Raising a lower bound a few operators at a time: 8 electrons in 6 orbitals of formic anhydride with its C2–O3 and O3–C4 bonds stretched to 3.20 Å

Formic anhydride (C₂H₂O₃, SMILES O=COC=O, with its heavy atoms numbered from the left), with its C2–O3 and O3–C4 bonds stretched from 1.36 to 3.20 Å. It lies in the yz plane. Bond lengths in Å: O1–C2, C4–O5 1.18; C2–H6, C4–H7 1.10. We keep 8 electrons in 6 localized RHF/6-31G orbitals, and freeze the other 30. Filled in the mean field: 1 = p(O5), 2 = px(O3), 3 = p(C2) + p(C4) − s(H6) + s(H7), 4 = pz(O3). Empty: 5 = p(O1) − sp(C2) − sp(C4) − p(O5), 6 = py(O3).

Let a_p and b_p remove an up and a down electron from orbital p, and E_pq = a_p†a_q + b_p†b_q. Then H = Σ h_pq E_pq + ½ Σ (pq|rs) (E_pq E_rs − δ_qr E_ps) is defined by these rounded integrals, with h_pq = h_qp and (pq|rs) = (qp|rs) = (rs|pq). Any others are set to zero. That can drop small repulsion integrals, apart from their mean field, which we add to h. With that and the rounding, this H is only a model of the active space. Energies are in millihartree.
h11 = −2183, h22 = −3336, h33 = −1921, h44 = −3333, h55 = −1633, h66 = −3156, h13 = −131, h14 = 5, h15 = 79, h16 = −158, h34 = −11, h35 = −169, h36 = 410, h45 = 102, h56 = −102
(11|11) = 631, (11|22) = 142, (11|33) = 214, (11|44) = 144, (11|55) = 306, (11|66) = 162, (22|22) = 790, (22|33) = 196, (22|44) = 708, (22|55) = 169, (22|66) = 651, (33|33) = 294, (33|44) = 198, (33|55) = 272, (33|66) = 216, (44|44) = 783, (44|55) = 172, (44|66) = 649, (55|55) = 342, (55|66) = 195, (66|66) = 664
(13|13) = 29, (15|15) = 85, (16|16) = 13, (24|24) = 39, (26|26) = 35, (35|35) = 111, (36|36) = 43, (46|46) = 35, (56|56) = 30
(11|13) = 54, (11|14) = −6, (11|15) = −154, (11|16) = −41, (11|34) = 6, (11|35) = 80, (11|36) = 22, (11|45) = 7, (11|56) = 61, (22|13) = −13, (22|15) = 15, (22|16) = 51, (22|36) = −125, (22|45) = −35, (33|15) = 34, (33|36) = 25, (44|13) = −13, (44|14) = −5, (44|15) = 15, (44|16) = 51, (44|36) = −123, (44|45) = −39, (55|13) = 12, (55|15) = 8, (55|16) = −11, (55|36) = 35, (55|45) = 8, (66|13) = −12, (66|15) = 17, (66|16) = 50, (66|36) = −120, (66|45) = −29
(13|15) = −8, (13|35) = 53, (13|36) = 6, (13|56) = 25, (15|16) = 20, (15|35) = −18, (15|36) = 7, (15|56) = −20, (16|35) = 12, (16|36) = −13, (23|26) = −9, (34|35) = 8, (34|46) = −9, (35|56) = 53, (36|45) = 10

E₀ is the lowest energy of this finite-basis H for 8 electrons with total spin 0. ⟨H⟩ is linear in the moments γ_pq = ⟨E_pq⟩ and Γ(pq|rs) = ⟨E_pq E_rs⟩ − δ_qr γ_ps, the spin-free one- and two-electron reduced density matrices (RDMs). As H is real, we can take the state to be real, with γ_pq = γ_qp and Γ(pq|rs) = Γ(rs|pq) = Γ(qp|sr). Minimizing ⟨H⟩ over all values of the moments that meet a chosen set of necessary conditions is a semidefinite program, and gives a lower bound (the variational 2-RDM method, or bootstrap).

Our operators are the excitations E_pq, the triplet excitations M_pq = √6 b_p†a_q, the singlet pairs S_pq = b_q a_p + b_p a_q, the triplet pairs T_pq = √6 a_q a_p, the hole pairs S† and T†, and c_p = √2 a_p and c†. The square roots only clear fractions. Averaging a state over all directions of its spin leaves γ and Γ unchanged, so we always do so, for trial states too. Then γ and Γ determine the averages of our operators' products. Normal ordering gives
⟨E_pq†E_rs⟩ = δ_pr γ_qs + Γ(qp|rs)
⟨M_pq†M_rs⟩ = 3δ_pr γ_qs − Γ(qp|rs) − 2Γ(qs|rp)
⟨S_pq†S_rs⟩ = Γ(pr|qs) + Γ(ps|qr)
⟨T_pq†T_rs⟩ = Γ(pr|qs) − Γ(ps|qr)
For holes, add 2δ_pq w_rs + 2δ_rs w_pq − δ_ps w_rq − δ_rq w_ps to each Γ(pq|rs), where w = δ − γ.

The N-representability conditions that we impose are:
- Sum rules, two for the number of electrons and one for the total spin: Σ γ_pp = 8, Σ_r Γ(pq|rr) = 7γ_pq and Σ_r Γ(pr|rq) = −2γ_pq.
- Box bounds: 0 ≤ γ_pp ≤ 2, 0 ≤ Γ(pp|qq) ≤ 4, and any other γ is within ±1 and Γ within ±2.
- ⟨A†A⟩ ≥ 0 for each single operator A above.
- The square O†O has ⟨O†O⟩ ≥ 0 for every real combination O of the operators in a chosen basis, so that their moment matrix ⟨A†B⟩ is positive semidefinite. It has a block for each type of operator, and the constant 1 counts as type E. Complete blocks give the P (S, T), Q (S†, T†) and G (E, M) conditions.

This H is small enough to diagonalize, so we do that first. To make a trial state, we take the main kets of the exact lowest state, and optimize and round their amplitudes. This trial state, which we don't normalize, gives an upper bound. In its kets, pq creates the singlet pair a_p†b_q† + a_q†b_p†, and pp creates a_p†b_p†.
ψ = 100|11 22 33 44⟩ − 36|11 22 33 66⟩ − 28|11 33 44 66⟩ − 17|11 22 44 55⟩ − 16|11 22 36 45⟩ + 12|11 22 33 45⟩ − 10|22 33 44 55⟩ + 8|16 22 33 45⟩ − 7|11 22 35 46⟩ + 7|11 22 55 66⟩ − 7|13 22 44 55⟩ + 5|11 44 55 66⟩ + 4|15 22 33 46⟩ − 3|11 22 36 55⟩ − 3|11 22 44 66⟩ + 3|22 33 55 66⟩ − 2|11 22 45 66⟩ − 2|11 36 44 55⟩ + 2|13 22 55 66⟩ + 2|13 44 55 66⟩ + 2|15 22 33 44⟩ − 2|22 33 44 56⟩ + 2|33 44 55 66⟩ + |13 22 44 56⟩
Its energy is U ≈ −12834.767, and its correlation energy, counted from its first ket, is 59. The orbitals hold 1.96, 1.88, 1.88, 1.71, 0.18 and 0.39 electrons. By the gap we mean U minus the lower bound, and by a gain or loss a rise or fall of the lower bound. We also solve with complete blocks beforehand, and use that bound and E₀ to judge our progress and decide when to stop.

We start from 21 operators, and add 17 by a quick search that, after each solve, takes the candidate with the highest estimated gain per operator. That gives this basis:
Block E: 1, E11, E13, E15, E16, E31, E33, E35, E36, E51, E53, E55, E61, E65
Block M: M33, M35, M36, M44, M53, M54, M55
Block S: S33, S35, S55, S66
Block S†: S22†, S33†, S35†, S36†, S44†, S55†, S66†
Block T: T35
Block T†: T35†
Block c: c3, c5
Block c†: c3†, c5†
The bound is then −13545.

At each step we look for single operators or small groups that would rule out the current minimizer, and shortlist them, mainly by cheap estimates that use ψ. We try each candidate by solving again, and keep the one that raises the bound most per operator. Those that we show or work through are picked afterwards: the winner, and a sample that favours large gains and violations. Choices are made before rounding, and ties or very near ties are broken arbitrarily. Gains, losses and computed bounds follow from the rounded gaps, so a very small gain or loss shows as zero. Moments, matrix entries, weights and other diagnostics are each rounded from unrounded values, so they can disagree in the last digits, or show as zero when small. Numbers are computed in floating point unless they are called proved. Proved bounds are rounded outwards, and the windows between them come from the printed numbers, as do percentages. By the minimizer we mean the optimal moments, taken near their analytic centre if they aren't unique.

The dual solution is a certificate: it writes ⟨H⟩ as the bound plus nonnegative terms, such as weighted squares. A term's slack is its value in ψ, so the slacks add up to the gap and show where the bound, or ψ, falls short. In a tight certificate, an operator's square can therefore have a large weight only if the operator nearly annihilates ψ. A certificate's split into squares isn't unique, so squares that we quote in different places can come from different splits. In tables, O combines the new operators, and perhaps some already in the basis, so that its square has a negative average at the minimizer.

Step 1. The gap is 710. We try 30 candidates, and show 7.
Slack in each block or other part of the certificate, leaving out any that rounds to zero: box bounds 509, single operators 9, E 101, M 54, S 1, S† 36.
The off-diagonal moments that lower the minimizer's energy most, relative to ψ, are Γ(22|36) = 1.99 (−0.08 in ψ; coefficient −250 in ⟨H⟩, counting every term with this moment), γ36 = −0.24 (−0.04 in ψ; coefficient 820 in ⟨H⟩) and Γ(45|66) = 2 (0.01 in ψ; coefficient −58 in ⟨H⟩).
add | O | ⟨O†O⟩ | in ψ | gain
E45 | E45 + 0.9 E36 + 0.5 E33 | −3.6 | 1.5 | 297
E54 | E36 + E54 + 0.6 E33 | −3.2 | 2.7 | 298
M13, M14 | M13 − M14 | −16 | 0.2 | 50
M34 | M34 + 0.7 M44 − 0.6 M53 | −12 | 2.4 | 94
M43 | M35 − M43 | −10 | 1.2 | 61
S36 | S55 + 0.8 S36 + 0.6 S66 | −1.4 | 0.61 | 11
S45† | S33† + 0.9 S45† | −6.3 | 0.52 | 52
We keep E54. The new certificate has E54 in the square of E11 + 0.78 E55 + 0.28 E36 + 0.22 E54 − 3.33 + …, with weight 167, and its cross terms with E54 supply all of the coefficient 20 of Γ(36|45) in ⟨H⟩.

Step 2. The gap is 412. We try 30 candidates, and show 12.
Slack by part: box bounds 213, single operators 8, E 123, M 30, S 1, S† 37.
Terms with most slack, taking at most one from each block: the square of E11 − 0.47 E15 − 0.31 E51 − 1.94 + … with weight 223 has 53; 20(2 + Γ(36|54)) has 40.
(a) The minimizer has Γ(34|35) = −2 (0.04 in ψ; coefficient 16 in ⟨H⟩), γ33 = 1.50, γ55 = 0.69, Γ(34|43) = −0.84 and Γ(35|53) = −0.67. For O = E35 + 0.9 E43,
⟨O†O⟩ = [γ55 + Γ(35|53)] + 0.81[γ33 + Γ(34|43)] + 1.8Γ(34|35) = 0.02 + 0.53 − 3.60 = −3.05, against 0.38 in ψ.
Adding E43 would constrain Γ(34|35), Γ(11|34) and γ34, whose box-bound terms have slack 33 + 24 + 22 = 79. It gains 75.
(b) The minimizer has Γ(14|44) = 2 (0.00 in ψ; coefficient −10 in ⟨H⟩), γ11 = 1.80, γ14 = −0.57, γ44 = 1.44, Γ(11|44) = 2.63, Γ(14|41) = −1.39 and Γ(44|44) = 0.93. For O = M41 + M44,
⟨O†O⟩ = [3γ11 − 2Γ(11|44) − Γ(14|41)] + [3γ44 − 3Γ(44|44)] + 2[3γ14 − 3Γ(14|44)] = 1.53 + 1.53 − 15.42 = −12.36, against 1.1 in ψ.
Adding M41 would constrain Γ(14|44), Γ(14|33) and Γ(14|55), whose box-bound terms have slack 17 + 3 + 3 = 23. It gains 21.
(c) For O = S14† − S44†,
⟨O†O⟩ = [2 − γ11 − γ44 + Γ(11|44) + Γ(14|41)] + [4 − 4γ44 + 2Γ(44|44)] − 2[2Γ(14|44) − 2γ14] = 0.00 + 0.10 − 10.28 = −10.18, against 0.4 in ψ.
Adding S14† would constrain Γ(14|44), whose box-bound term has slack 17. It gains 27.
Gains from other candidates: E41 → 21; E44 → 10; E45 → 68; E66 → 39; M34 → 34; M43 → 37; S36 → 8; S45 → 27; S45† → 35.
We keep E43.

Step 3. The gap is 337. We try 30 candidates, and show 7.
The minimizer has Γ(16|66) = 2 (0.00 in ψ; coefficient 100 in ⟨H⟩), γ66 = 0.94 (0.39 in ψ), γ11 = 1.80, γ16 = 0.24, Γ(11|66) = 1.48, Γ(16|61) = −0.74 and Γ(66|66) = 0.80. For O = S16† − 0.8 S66†,
⟨O†O⟩ = [2 − γ11 − γ66 + Γ(11|66) + Γ(16|61)] + 0.64[4 − 4γ66 + 2Γ(66|66)] − 1.6[2Γ(16|66) − 2γ16] = 0.00 + 1.18 − 5.63 = −4.45, against 2.1 in ψ.
Adding S16† gains 9.
Other candidates:
add | O | ⟨O†O⟩ | in ψ | gain
E44 | E13 − 0.9 E44 − 0.8 E36 | −3.2 | 2.6 | 11
E45 | E36 + 0.9 E45 | −1.7 | 0.26 | 66
M11, M14 | M11 + M14 | −14 | 0.2 | 44
M14 | M14 + 0.9 M44 | −9.0 | 0.32 | 17
S16 | S16 − 0.9 S66 | −5.2 | 0.89 | 5
S14† | S14† − S44† | −10 | 0.4 | 29
We keep E45.

Step 4. The gap is 270.9. We try 30 candidates, and show 14.
Slack by part: box bounds 95, single operators 5, E 108, M 18, S† 45.
Terms with most slack: the square of E11 − 0.54 E15 − 0.35 E51 − 1.77 + … with weight 178 has 49; the square of S36† + 0.75 S55† + 0.7 S33† + 0.53 S66† + … with weight 15 has 41.
(a) The minimizer has Γ(13|66) = −2 (0.04 in ψ; coefficient −24 in ⟨H⟩), Γ(16|66) = 2 (0.00 in ψ; coefficient 100 in ⟨H⟩), γ11 = 1.80, γ16 = 0.29, γ66 = 0.95, Γ(13|31) = −1.32, Γ(13|61) = 0.41, Γ(16|61) = −0.76 and Γ(66|66) = 0.85. For O = E66 + 0.9 E31 − 0.9 E61,
⟨O†O⟩ = [γ66 + Γ(66|66)] + 0.81[γ11 + Γ(13|31)] + 0.81[γ11 + Γ(16|61)] + 1.8Γ(13|66) − 1.8[γ16 + Γ(16|66)] − 1.62Γ(13|61) = 1.80 + 0.39 + 0.84 − 3.60 − 4.12 − 0.66 = −5.35, against 2.1 in ψ.
Adding E66 gains 59.4.
(b) The minimizer has Γ(14|44) = 2 (0.00 in ψ; coefficient −10 in ⟨H⟩), γ14 = −0.57, γ44 = 1.35, Γ(11|44) = 2.48, Γ(14|41) = −1.30 and Γ(44|44) = 0.76. For O = S14† − S44†,
⟨O†O⟩ = [2 − γ11 − γ44 + Γ(11|44) + Γ(14|41)] + [4 − 4γ44 + 2Γ(44|44)] − 2[2Γ(14|44) − 2γ14] = 0.03 + 0.12 − 10.28 = −10.13, against 0.4 in ψ.
Adding S14† gains 26.1.
(c) The minimizer has Γ(14|33) = −2 (0.00 in ψ; coefficient 0 in ⟨H⟩) and Γ(11|14) = 2 (−0.01 in ψ; coefficient −12 in ⟨H⟩). For A = E14, B = E33 and C = E11,
⟨A†A⟩ = γ44 + Γ(14|41) = 0.05
⟨A†B⟩ = Γ(14|33) = −2, ⟨B†B⟩ = γ33 + Γ(33|33) = 2.57
⟨A†C⟩ = γ14 + Γ(11|14) = 1.43, ⟨B†C⟩ = Γ(11|33) = 2.65, ⟨C†C⟩ = γ11 + Γ(11|11) = 3.41
So O = A + 0.7B − 0.6C has ⟨O†O⟩ = −4.2, against 0.17 in ψ.
Adding E14 gains 27.7.
Gains from other candidates: E56 → 31.3; E63 → 7.9; M11 and M14 → 43.9; M14 → 18.5; M16 → 4.3; M41 → 18.7; S36 → 6.7; S56 → 5.6; S16† → 8.8; T23† and T26† → 7.4; T34† → 1.5.
We keep E66, which counts the electrons in py(O3).

Step 5. The gap is 211.5. We try 29 candidates, and show 10.
The minimizer has Γ(35|65) = −0.56 (−0.02 in ψ; coefficient 106 in ⟨H⟩), Γ(33|66) = 0.85, Γ(36|63) = 0.15 and Γ(55|55) = 0.06. For O = S55 + 0.7 S36,
⟨O†O⟩ = 2Γ(55|55) + 0.49[Γ(33|66) + Γ(36|63)] + 2.8Γ(35|65) = 0.12 + 0.49 − 1.57 = −0.96, against 0.31 in ψ.
Adding S36 gains 14.5.
Other candidates:
add | O | ⟨O†O⟩ | in ψ | gain
E14 | E14 + 0.9 E55 | −2.9 | 0.26 | 26.6
E34 | E34 + E35 + 0.8 E31 | −0.87 | 0.30 | 6.4
E56 | E35 + 0.6 E56 | −0.45 | 0.18 | 46.6
E63 | E16 − 0.8 E13 − 0.5 E63 − 0.3 E55 | −0.38 | 0.48 | 11.0
M11, M14, M41 | M11 + 0.8 M14 + 0.6 M41 | −18 | 0.5 | 46.3
M14 | M14 + 0.9 M44 | −10 | 0.3 | 19.3
M41 | M41 + M44 | −13 | 1.1 | 19.0
S16 | S55 − 0.6 S16 + 0.6 S66 | −0.41 | 0.56 | 1.5
S14† | S14† − S44† | −10 | 0.4 | 22.9
We keep E56. The new certificate has E56 in the square of E35 + 0.82 E11 + 0.3 E56 − 1.59 + …, with weight 120, and its cross terms with E56 supply 71 of the coefficient 106 of Γ(35|65) in ⟨H⟩.

Step 6. The gap is 164.9. We try 30 candidates, and show 8.
Slack by part: box bounds 56, single operators 4, E 93, M 3, S 1, S† 8.
Terms with most slack: the square of E11 − 0.68 E15 − 0.49 E13 − 1.54 + … with weight 122 has 45; 11(2 − Γ(11|14)) has 22.
The minimizer has Γ(11|11) = 1.63 (1.94 in ψ) and Γ(13|15) = −0.20 (0.00 in ψ; coefficient −16 in ⟨H⟩). For A = S11†, B = S35† and C = S55†,
⟨A†A⟩ = 4 − 4γ11 + 2Γ(11|11) = 0.00
⟨A†B⟩ = 2Γ(13|15) = −0.39, ⟨B†B⟩ = 2 − γ33 − γ55 + Γ(33|55) + Γ(35|53) = 0.12
⟨A†C⟩ = 2Γ(15|15) = −0.82, ⟨B†C⟩ = −2γ35 + 2Γ(35|55) = −0.02, ⟨C†C⟩ = 4 − 4γ55 + 2Γ(55|55) = 1.92
So O = A + 0.6B + 0.3C has ⟨O†O⟩ = −0.75, against 0.15 in ψ.
Adding S11† gains 10.9.
Other candidates:
add | O | ⟨O†O⟩ | in ψ | gain
E14 | E14 + 0.9 E55 | −3.1 | 0.26 | 27.4
E64 | E64 + 0.9 E61 | −1.6 | 2.8 | 1.5
M11, M14 | M11 + M14 | −15 | 0.2 | 43.6
M14 | M14 + 0.9 M44 | −9.3 | 0.32 | 18.9
M41 | M41 + M44 | −12 | 1.1 | 18.9
S11, S14 | S14 − 0.8 S11 | −3.1 | 4.2 | 19.0
S14† | S14† − S44† | −10 | 0.4 | 23.5
We keep E14, which moves an electron from pz(O3) to p(O5). Since E14 puts an electron into the nearly full p(O5), it nearly annihilates ψ, and its square averages to only 0.045 there. The new certificate has E14 in the square of E14 − 0.76 E11 + 1.32, with weight 7.9, and its cross terms with E14 supply all of the coefficient −12 of Γ(11|14) in ⟨H⟩.

Step 7. The gap is 137.5. We try 30 candidates, and show 11.
(a) The minimizer has Γ(15|15) = −0.41 (−0.17 in ψ; coefficient 85 in ⟨H⟩), Γ(13|15) = −0.20 (0.00 in ψ; coefficient −16 in ⟨H⟩), Γ(11|11) = 1.61, Γ(33|55) = 0.60, Γ(35|53) = −0.43, Γ(35|55) = −0.03 and Γ(55|55) = 0.06. For O = S55 + 0.5 S35 + 0.3 S11,
⟨O†O⟩ = 2Γ(55|55) + 0.25[Γ(33|55) + Γ(35|53)] + 0.18Γ(11|11) + 2Γ(35|55) + 1.2Γ(15|15) + 0.6Γ(13|15) = 0.12 + 0.04 + 0.29 − 0.06 − 0.49 − 0.12 = −0.22, against 0.34 in ψ.
Adding S11 gains 1.8.
(b) The minimizer has Γ(22|36) = 2 (−0.08 in ψ; coefficient −250 in ⟨H⟩) and Γ(23|62) = −1.24 (0.04 in ψ; coefficient −18 in ⟨H⟩). For A = T23† and B = T26†,
⟨A†A⟩ = 6 − 3γ22 − 3γ33 + Γ(22|33) − Γ(23|32) = 0.19
⟨A†B⟩ = −3γ36 + Γ(22|36) − Γ(23|62) = 3.33, ⟨B†B⟩ = 6 − 3γ22 − 3γ66 + Γ(22|66) − Γ(26|62) = 0
So O = A − B has ⟨O†O⟩ = −6.5, against 0.01 in ψ.
Adding T23† and T26† gains 8.7, though neither helps alone.
(c) The minimizer has Γ(14|44) = 2 (0.00 in ψ; coefficient −10 in ⟨H⟩), γ44 = 1.45, Γ(11|44) = 2.69, Γ(14|41) = −1.35 and Γ(44|44) = 1.03. For O = M14 + 0.9 M44,
⟨O†O⟩ = [3γ44 − 2Γ(11|44) − Γ(14|41)] + 0.81[3γ44 − 3Γ(44|44)] − 5.4Γ(14|44) = 0.32 + 1.02 − 10.80 = −9.46, against 0.32 in ψ.
Adding M14 gains 19.1.
Gains from other candidates: E22 → 23.0; E34 → 1.2; E44 → 23.0; M41 → 17.3; M45 → 2.5; M61 → 0.4; S13† → 3.5; S14† → 16.2.
We keep E22, which counts the electrons in px(O3).

Step 8. The gap is 114.5. We try 31 candidates, and show 7.
Terms with most slack: the square of E11 − 0.71 E15 − 0.55 E13 − 1.23 + … with weight 100 has 49.
Off the diagonal, the energy is lowered most by Γ(36|66) = 0.40 (0.00 in ψ; coefficient −240 in ⟨H⟩), γ13 = 0.33 (0.06 in ψ; coefficient −262 in ⟨H⟩) and Γ(11|15) = 0.19 (0.03 in ψ; coefficient −308 in ⟨H⟩).
add | O | ⟨O†O⟩ | in ψ | gain
E63 | E45 + 0.7 E55 + 0.6 E63 − 0.4 E11 | −0.54 | 0.58 | 18.0
M14 | M14 + 0.8 M44 | −2.5 | 0.27 | 5.4
M14, M41, M66 | M14 − 0.8 M66 + 0.7 M44 + 0.5 M41 | −7.0 | 0.49 | 6.8
M45 | M45 + 0.7 M36 | −0.51 | 0.11 | 1.8
T15† | T15† + 0.7 T35† | −0.46 | 0.011 | 6.6
T15†, T45† | T15† + T45† | −1.8 | 0.61 | 10.3
c1†, c4† | c1† + 0.6 c4† + 0.5 c3† | −0.35 | 0.12 | 3.2
We keep E63.

Step 9. The gap is 96.5. We try 31 candidates, and show 8.
add | O | ⟨O†O⟩ | in ψ | gain
M13 | M33 + 0.9 M13 − 0.3 M54 | −1.2 | 0.49 | 7.8
M14 | M14 + 0.8 M44 | −1.7 | 0.27 | 3.3
M41 | M44 + 0.8 M55 + 0.6 M41 | −0.57 | 0.39 | 1.3
M45 | M45 − 0.7 M33 + 0.6 M36 | −1.7 | 0.20 | 5.0
S11 | S55 + 0.2 S11 | −0.12 | 0.20 | 2.3
S11† | S11† + 0.7 S35† + 0.3 S55† | −0.74 | 0.15 | 14.0
T15† | T15† + 0.8 T35† | −0.58 | 0.017 | 9.5
c1†, c4† | c1† + 0.6 c3† + 0.5 c4† | −0.17 | 0.087 | 1.7
We keep S11†, which puts a singlet pair into p(O5). To see why S11† and S55† go together, note that S11†|22 33 44 55⟩ = S55†|11 22 33 44⟩. These kets have amplitudes −10 and 100 in ψ, so they cancel in S11† + 0.1 S55†. Its square averages to 0.0026 in ψ, against 0.035 for S11† alone. The new certificate has S11† in the square of S11† + 0.73 S35† + 0.49 S33† + 0.22 S55† + …, with weight 24, and its cross terms with S11† supply 21 of the coefficient 85 of Γ(15|15) in ⟨H⟩.

Steps 10 to 17, showing only what we keep:
step | gap | add | O | ⟨O†O⟩ | in ψ | gain
10 | 82.5 | S15† | S15† − S44† − 0.4 S66† | −0.95 | 0.028 | 10.5
11 | 72.0 | T15† | T15† + 0.8 T35† | −0.52 | 0.017 | 6.3
12 | 65.7 | E34 | E34 + 0.8 E35 − 0.6 E31 | −0.83 | 0.23 | 6.7
13 | 59.0 | S13† | S13† − 0.6 S33† − 0.4 S66† | −0.49 | 0.55 | 4.1
14 | 54.9 | S16† | S16† + S33† + 0.5 S66† | −0.54 | 0.80 | 4.6
15 | 50.3 | M45 | M45 + 0.9 M36 | −1.6 | 0.13 | 4.8
16 | 45.5 | S14† | S44† − 0.9 S14† + 0.3 S66† | −0.60 | 0.042 | 1.9
17 | 43.6 | M14 | M14 + 0.8 M44 + 0.6 M55 | −1.9 | 0.15 | 2.7

Step 18. The gap is 40.9. We try 48 candidates, and show 6.
Slack by part: single operators 3.1, E 29.3, M 1.3, S 2.1, S† 4.6, T† 0.5.
Terms with most slack: the square of E11 + 0.84 E35 − 0.67 E15 − 2.53 + … with weight 77 has 11; the square of S33† − 0.81 S13† + 0.62 S66† + 0.44 S44† + … with weight 11 has 3.4; the square of T36† with weight 14 has 2.4.
Gains from some candidates: E41 → 0.8; M22 → 0.4; M63 → 0.3; M64 → 0.1; S11 → 0.5; S34 and S56 → 0.1.
A larger group can help where its members can't. So when progress is slow, we may also add many of a block's operators at once, and repeatedly drop those that the certificate needs least. Of the groups along the way that are small enough for one step (never over 14) and keep over 15% of the gain that the pruning starts with, we take the one that gains most per operator. Blocks that are hardly violated or lack fewer than four operators are left out. A dash means that the operators added gain too little to be worth pruning, or that pruning left no such group.
block | lowest eigenvalue if complete | missing operators | gain from all | group left by pruning | its gain | per operator
E | −0.34 | 14 | 3.6 | E12, E32, E44, E46, E64 | 2.1 | 0.42
M | −1.1 | 27 | 7.1 | M15, M16, M34, M41, M43, M46, M51, M61, M63, M64, M65, M66 | 6.1 | 0.51
S | −0.37 | 17 | 6.8 | S11, S13, S15, S36, S56 | 5.1 | 1.0
S† | −0.45 | 9 | 6.5 | S23†, S56† | 2.7 | 1.4
T | −0.072 | 14 | 0.0 | – | – | –
T† | −0.38 | 13 | 3.8 | T13†, T14†, T16†, T36† | 2.0 | 0.50
We keep S23† and S56†.
Along the way we also measured S56† alone, which would have gained 2.7. That is more per operator than our choice, but we take only groups from pruning.

Step 19. The gap is 38.2. We try 48 candidates, and show 5.
Gains from some candidates: M22 → 0.6; S15 and S56 → 0.8; S12† → 1.1; T36, T45 and T56 → 0.0; T16† → 0.3.
We again try pruning whole blocks.
block | lowest eigenvalue if complete | missing operators | gain from all | group left by pruning | its gain | per operator
E | −0.37 | 14 | 4.5 | E12, E32, E44 | 1.7 | 0.57
M | −1.2 | 27 | 7.3 | M11, M31, M66 | 1.8 | 0.60
S | −0.41 | 17 | 8.4 | S11, S13, S15, S36, S56 | 5.9 | 1.2
S† | −0.51 | 7 | 3.8 | S12†, S34† | 1.6 | 0.80
T | −0.074 | 14 | 0.0 | – | – | –
T† | −0.40 | 13 | 4.5 | T13†, T14†, T16†, T34†, T36†, T56† | 3.0 | 0.50
We keep S11, S13, S15, S36 and S56.

With 24 operators added, the bound is −12867.1 and the gap is 32.3. We stop here to keep the program small.

Gains from completing one block: E → 3.4; M → 5.9; S → 2.5; S† → 3.8; T → 0.1; T† → 4.9.
Completing every block, which gives all of P, Q and G, would leave a gap of 16.06. Adding the T1 and T2 conditions as well, ⟨O†O + OO†⟩ ≥ 0 for every cubic O, would leave 3.53.

The sum-of-squares certificate for the conditions that we chose, rounded to rational numbers and verified in exact arithmetic, proves E₀ ≥ −12867.1. These are some of its main squares:
weight | operator | slack
312 | E11 + 0.85 E55 + 0.84 E33 − 3.66 + … | 5.2
117 | S11† − 0.6 S15† + 0.2 S13† − 0.2 S16† + … | 0.7
91 | E35 − 0.49 E33 − 0.46 E55 + 0.96 + … | 2.5
64 | E15 + 0.45 E55 + 0.32 E33 − 0.73 + … | 3.0
49 | S55 + 0.26 S36 + 0.21 S33 − 0.15 S13 + … | 0.9
13 | S22† + 0.73 S44† + 0.66 S66† − 0.34 S36† | 0.7
Since S11† puts an electron into the nearly full p(O5), it nearly annihilates ψ, and its square averages to only 0.035 there.
Note that S55|11 22 44 55⟩ = S33|11 22 33 44⟩. These kets have amplitudes −17 and 100 in ψ, so they cancel in S55 + 0.17 S33. Its square averages to 0.078 in ψ, against 0.18 for S55 alone.
Note that S22†|11 33 44 66⟩ = S66†|11 22 33 44⟩. These kets have amplitudes −28 and 100 in ψ, so they cancel in S22† + 0.28 S66†. Its square averages to 0.0091 in ψ, against 0.24 for S22† alone.

With the trial state, we have proved −12867.1 ≤ E₀ ≤ −12834.7, a window of 32.4, or 55% of ψ's correlation energy. Our earlier diagonalization gave E₀ ≈ −12836.8, so the lower bound is off by 30.3 and the upper by 2.1.